Three protons and five neutrons in the 0h11/2 shell with a Gaussian force: bounds on the lowest I = 1, T = 1 level

Three protons and five neutrons occupy one j = 11/2 orbit, a finite basis of 24 states. In MeV,
H = −2 n₀ − 0.97 n₁ − 1.26 n₂ − 1.19 n₃ − 0.5 n₄ − 1.23 n₅ − 0.06 n₆ − 1.32 n₇ + 0.28 n₈ − 1.73 n₉ + 0.79 n₁₀ − 4.42 n₁₁,
where n_J counts the pairs of angular momentum J = 0, …, 11 (isospin 1 for even J, 0 for odd). The pair energies come, scaled and rounded, from an attraction ∝ exp(−r²/μ²) in even partial waves, and a repulsion half as strong in odd ones, with μ = 1.5 in units of the oscillator length. Bound E, the lowest of the 107 levels with total spin I = 1 and isospin T = 1.

Bounds are rounded outwards (lower ones down, upper ones up), and the certificate's collected terms down. Gaps and percentages come from the printed numbers.

⟨H⟩ depends only on the mean n_J ≥ 0, so minimizing it under any conditions that every state obeys bounds E from below. There are 8·7/2 = 28 pairs, so E ≥ 28·(−4.42) = −123.76. Written as a sum over pairs, T² fixes Y = n₀ + n₂ + n₄ + n₆ + n₈ + n₁₀ at T(T + 1)/2 + 3·8·6/8 = 19. Likewise I² fixes X = 2 n₁ + 6 n₂ + 12 n₃ + 20 n₄ + 30 n₅ + 42 n₆ + 56 n₇ + 72 n₈ + 90 n₉ + 110 n₁₀ + 132 n₁₁ at I(I + 1) + 8·6·j(j + 1) = 2 + 1716 = 1718. These sum rules give −64.34, at n₀ = 156/11, n₁₀ = 53/11 and n₁₁ = 9.

The square of the rank-k multipole operator (k = 2, …, 11) can't be negative. Recoupled into pairs, it is G_k = 8 + 2 Σ R_k(J) n_J ≥ 0, with R_k(J) = −12(−1)^J{11/2 11/2 J; 11/2 11/2 k} (a 6j symbol). The isovector one (k ≥ 1) is G′_k = 24 + 2 (Σ_(J even) − 3 Σ_(J odd)) R_k(J) n_J ≥ 0. The SO(5) quasi-spin Casimir gives n₀ = [(8 − v)(22 − v)/4 + t(t + 1) − 2]/12 at seniority v and reduced isospin t. State counting allows (v, t) = (2, 0), (4, 1), (6, 2), (6, 1), (6, 0) and (8, 1), with n₀ = 7/3, 3/2, 1, 2/3, 1/2 and 0, so n₀ ≤ 7/3.

Of these 22 inequalities the minimum violates twelve. Each step imposes the violated one that raises the bound most. Only the closest runners-up are named, and bounds come from the unrounded minima.
1. G′₁ = 24 − (286 n₀ − 834 n₁ + 262 n₂ − 714 n₃ + 206 n₄ − 498 n₅ + 118 n₆ − 186 n₇ − 2 n₈ + 222 n₉ − 154 n₁₀ + 726 n₁₁)/143 is −44.9 there. Imposing G′₁ ≥ 0 gives E ≥ −43.53, at n₀ ≈ 10.54, n₁ ≈ 3.08, n₁₀ ≈ 8.46 and n₁₁ ≈ 5.92. In its place, G₁₁ (which was −20) would give −48.92, G′₃ (which was −28) would give −54.41 and n₀ ≤ 7/3 would give −56.98.
2. G₃ = 8 − (6006 n₀ + 4998 n₁ + 3198 n₂ + 1006 n₃ − 1058 n₄ − 2450 n₅ − 2730 n₆ − 1722 n₇ + 294 n₈ + 2358 n₉ + 2574 n₁₀ − 2178 n₁₁)/3003 is −21.2 there. Imposing G₃ ≥ 0 gives E ≥ −37.24, at n₀ ≈ 6.20, n₃ ≈ 3.34, n₆ ≈ 7.01, n₁₀ ≈ 5.79 and n₁₁ ≈ 5.66. In its place, G₁₁ (which was −7.9) would give −38.35, n₀ ≤ 7/3 would give −38.43 and G₅ (which was −21) would give −38.80.
3. Imposing n₀ ≤ 7/3 gives E ≥ −35.76, at n₀ = 7/3, n₂ ≈ 5.32, n₃ ≈ 3.34, n₆ ≈ 5.14, n₁₀ ≈ 6.21 and n₁₁ ≈ 5.66. In its place, G₉ (which was −12) would give −36.04.
4. G₁₁ = 8 − (1352078 n₀ − 1144066 n₁ + 817190 n₂ − 490314 n₃ + 245157 n₄ − 100947 n₅ + 33649 n₆ − 8855 n₇ + 1771 n₈ − 253 n₉ + 23 n₁₀ − n₁₁)/676039 is −0.93 there. Imposing G₁₁ ≥ 0 gives E ≥ −35.58, at n₀ = 7/3, n₁ ≈ 0.6668, n₂ ≈ 5.033, n₃ ≈ 2.619, n₆ ≈ 5.572, n₁₀ ≈ 6.062 and n₁₁ ≈ 5.714. In its place, G₅ (which was −0.64) would give −35.74.
5. G′₂ = 24 + (10010 n₀ − 27510 n₁ + 7562 n₂ − 15990 n₃ + 2690 n₄ + 210 n₅ − 2590 n₆ + 13314 n₇ − 5110 n₈ + 12090 n₉ − 550 n₁₀ − 18150 n₁₁)/5005 is −0.032 there. Imposing G′₂ ≥ 0 gives E ≥ −35.57, at n₀ = 7/3, n₁ ≈ 0.662, n₂ ≈ 5.02, n₃ ≈ 2.62, n₄ ≈ 0.0495, n₆ ≈ 5.53, n₁₀ ≈ 6.07 and n₁₁ ≈ 5.71. In its place, G₅ (which was −2.2) would give −35.58.
6. G₅ = 8 − (14586 n₀ + 8466 n₁ − 102 n₂ − 5950 n₃ − 5695 n₄ − 307 n₅ + 4953 n₆ + 4269 n₇ − 2445 n₈ − 5625 n₉ + 4851 n₁₀ − 1089 n₁₁)/7293 is −2.13 there. Imposing G₅ ≥ 0 gives E ≥ −35.49, at n₀ = 7/3, n₁ ≈ 0.510, n₂ ≈ 4.71, n₃ ≈ 2.79, n₄ ≈ 0.836, n₆ ≈ 4.48, n₈ ≈ 0.873, n₁₀ ≈ 5.77 and n₁₁ ≈ 5.70.
Now all 22 hold. For a certificate, subtract the conditions with rounded multipliers, collect terms, and give all 28 pairs the lowest coefficient:
H ≥ H − 0.3676 G′₁ − 0.1562 G₃ − 0.1256 (7/3 − n₀) − 0.4207 G₁₁ − 0.06913 G′₂ − 0.03692 G₅ − 3.104 (Y − 19) − 0.005546 (X − 1718)
≥ 52.8188 − 3.1539 n₀ − 3.1542 n₁ − 3.1539 n₂ − 3.1541 n₃ − 3.1539 n₄ − 2.8713 n₅ − 3.1539 n₆ − 2.3661 n₇ − 3.1539 n₈ − 1.7315 n₉ − 3.1539 n₁₀ − 3.1540 n₁₁
≥ 52.8188 − 28·3.1542 ≥ −35.50. The unrounded certificate, which isn't printed, proves the stronger −35.49.
Leaving out one group at a time, the linear program falls to −48.81 without the G′_k, to −37.73 without the odd-rank G_k and to −35.55 without seniority, and can spare the even-rank G_k.

Trial states in this sector bound E from above. One of greatest G₂, with n_J ≈ 0.63, 0.88, 4.21, 1.36, 3.80, 1.21, 2.78, 0.50, 1.30, 0.79, 6.28, 4.25, gives E ≤ −28.09. The best I = 1, T = 1 vector in 8,227 determinants (0.7 s), with n_J ≈ 0.67, 0.79, 4.29, 1.39, 3.70, 1.17, 2.73, 0.59, 1.36, 0.83, 6.24, 4.23, gives E ≤ −28.20. The best vector's excess of 7.30 MeV over −35.50 comes from the certificate's terms (multiplier times value in the unrounded state), led by 0.3676·7.62 for G′₁ (38%), 1.4227·0.827 for n₉ (16%), 0.4207·2.52 for G₁₁ (15%), 0.06913·9.83 for G′₂ (9%) and 0.7881·0.590 for n₇ (6%).

For O of the form a†a†a† (T1) or a†a†a (T2), the three-body terms of O†O + OO† ≥ 0 cancel, which leaves 61 matrix conditions on the n_J, of size ≤ 12. Step 6 violates 24, above all T2 at rank 7/2 and isospin 1/2. That one implies −9 n₀ − 64 n₁ + 32 n₂ − 16 n₃ + 38 n₄ + 39 n₅ − 10 n₆ + 34 n₇ + 6 n₈ + 74 n₉ − 7 n₁₀ − 25 n₁₁ ≥ 0, where step 6 has −138, and this cut alone gives −35.26. With all 61, a minimum (uncertified) has n_J ≈ 1.52, 0.68, 4.18, 1.67, 3.27, 0.99, 2.98, 0.18, 0.84, 0.60, 6.21, 4.88.
conditions | E ≥ | gap | time
sum rules | −64.34 | 370% | <1 ms
linear program | −35.49 | 75% | 4 ms
+ T1 | −35.49 | 75% | 30 ms
+ T2 | −31.68 | 36% | 90 ms
Gaps to the upper bound are shares of the 9.77 MeV of binding below −18.43, the mean energy of all T = 1 states. So −31.68 ≤ E ≤ −28.20 MeV, with the lower bound from the T2 row, whose own certificate isn't printed.

For 8 nucleons and I = 1, each isospin has its own value of Y, and so its own two lower bounds and upper bound:
T | levels | linear program | + T1, T2 | E ≤
0 | 44 | −38.23 | −33.73 | −27.55
1 | 107 | −35.49 | −31.68 | −28.20
2 | 45 | −28.83 | −25.38 | −20.76
3 | 13 | −19.27 | −15.50 | −9.33
The best trial state has T = 1, but these figures don't exclude T = 0 as the lowest.